Ground-state bootstrap of two coupled Kerr oscillators with one- and two-photon driving

Bosonic modes a and b have, with no cut-off on the number of quanta,
  H = a†²a² + 2a†a − 0.25(a† + a) + 0.5b†²b² − 2b†b − 0.25(b†² + b²) − 0.5(a†b† + ab).
Bound its lowest eigenvalue E₀ on both sides.

Bounds, including derived ones, are rounded outwards (lower ones down, upper ones up). Widths and growth factors come from the printed numbers.

Means are taken in a ground state, averaged over complex conjugation, so they are real. The equations of motion are
  [a, H] = 2a†a² + 2a − 0.5b† − 0.25
  [b, H] = b†b² − 0.5a† − 0.5b† − 2b
Stationarity, ⟨[O, H]⟩ = 0, gives
  O = a: 2⟨a†a²⟩ + 2⟨a⟩ − 0.5⟨b⟩ − 0.25 = 0
  O = b: ⟨b†b²⟩ − 0.5⟨a⟩ − 2.5⟨b⟩ = 0
  O = a²: 4⟨a†a³⟩ + 6⟨a²⟩ − ⟨b†a⟩ − 0.5⟨a⟩ = 0
  O = a†b: −2⟨a†b†a²⟩ + ⟨b†²ab⟩ − 0.5⟨a²⟩ − 0.5⟨ab⟩ − 4⟨b†a⟩ + 0.5⟨b²⟩ + 0.25⟨b⟩ = 0
  O = ab: 2⟨a†a²b⟩ + ⟨b†ab²⟩ − 0.5⟨a†a⟩ − 0.5⟨b†a⟩ − 0.5⟨b†b⟩ − 0.25⟨b⟩ − 0.5 = 0
No operator lowers the ground energy, so ⟨O†[H, O]⟩ ≥ 0:
  O = a: −2⟨a†²a²⟩ − 2⟨a†a⟩ + 0.5⟨ab⟩ + 0.25⟨a⟩ ≥ 0
  O = a†: 2⟨a†²a²⟩ + 6⟨a†a⟩ − 0.5⟨ab⟩ − 0.25⟨a⟩ + 2 ≥ 0
  O = b: −⟨b†²b²⟩ + 0.5⟨ab⟩ + 0.5⟨b²⟩ + 2⟨b†b⟩ ≥ 0
  O = b†: ⟨b†²b²⟩ − 0.5⟨ab⟩ − 0.5⟨b²⟩ − 2 ≥ 0
  O = a†a: 0.5⟨ab⟩ + 0.25⟨a⟩ ≥ 0
  O = a†b: 2⟨a†²b†a²b⟩ − ⟨a†b†²ab²⟩ + 0.5⟨a†a²b⟩ + 0.5⟨a†ab²⟩ + 8⟨a†b†ab⟩ − 0.5⟨b†ab²⟩ − ⟨b†²b²⟩ − 0.25⟨b†ab⟩ + ⟨ab⟩ + 0.5⟨b²⟩ + 4⟨b†b⟩ ≥ 0

By themselves, squares O†O with O above degree 2 add nothing, since their leading terms can't cancel. They count in the rows that impose both ⟨O†O⟩ ≥ 0 and ⟨O†[H, O]⟩ ≥ 0. The table has the least and greatest ⟨H⟩ that the constraints allow, for all O up to a degree, from exactly checked semidefinite duals. The width between them is relative to 0.562, the best upper bound's gain over the best coherent state, whose energy is about −3.625.

constraints | free moments | lower | upper | width | seconds
squares only | 37 | −4.281 | none | — | 0.05
both, degree 2 | 51 | −4.251 | −1.496 | 4.9 | 0.1
both, degree 3 | 120 | −4.1907 | −3.821 | 0.66 | 2
both, degree 4 | 228 | −4.186691 | −4.095 | 0.16 | 22

A trial state with 30 oscillator states a mode gives E₀ ≤ −4.186665. With constraints left out at degree 3, each bound's distance from the opposite end of the best interval, [−4.186691, −4.186665], grows by the factor in brackets:

restriction | lower | upper
O above degree 2 only annihilates | −4.208 (×5.3) | −3.230 (×2.6)
O above degree 2 has at most one creation operator | −4.198 (×2.8) | −3.702 (×1.3)
no O above degree 2 mixes modes | −4.1946 (×2.0) | −3.478 (×1.9)
⟨O†[H, O]⟩ ≥ 0 only to degree 2, stationarity kept | −4.1940 (×1.8) | −3.734 (×1.2)
⟨O†O⟩ only to degree 2 | −4.216 (×7.3) | −3.662 (×1.4)

With ⟨H⟩ at most the trial state's energy, the constraints bound other means, beside uncertified values.

mean of | certified at degree 3 | an optimum with squares only
a†a | [0.2171, 0.2265] | 0.20
b†b | [2.898, 2.949] | 2.95
a†²a² | [0.0261, 0.0277] | 0.025
a† + a | [0.833, 0.907] | 0.74
a†² + a² | [0.259, 0.276] | 0.24
a†b + b†a | [1.278, 1.343] | 1.24
a†b† + ab | [1.713, 1.751] | 1.65
a†b†ab | [0.751, 0.778] | 0.71

The best coherent state, rounded to a = 0.4 and b = 1.6, gives E₀ ≤ −3.617. On the Fock states |0, 2⟩, |0, 3⟩, |0, 4⟩, |1, 3⟩, |1, 4⟩,
  H = [−3, 0, −0.5√3, −0.5√3, 0; 0, −3, 0, −0.25, −1; −0.5√3, 0, −2, 0, −0.25; −0.5√3, −0.25, 0, −1, 0; 0, −1, −0.25, 0, 0],
and the vector (1, 0.25, 0.51, 0.34, 0.1) gives E₀ ≤ −3.738. The ratio ⟨a†²a²⟩/⟨a†a⟩² is in [0.508, 0.588], so the number distribution is narrower than Poisson's. The covariance of a†a and b†b is positive, in [0.083, 0.149].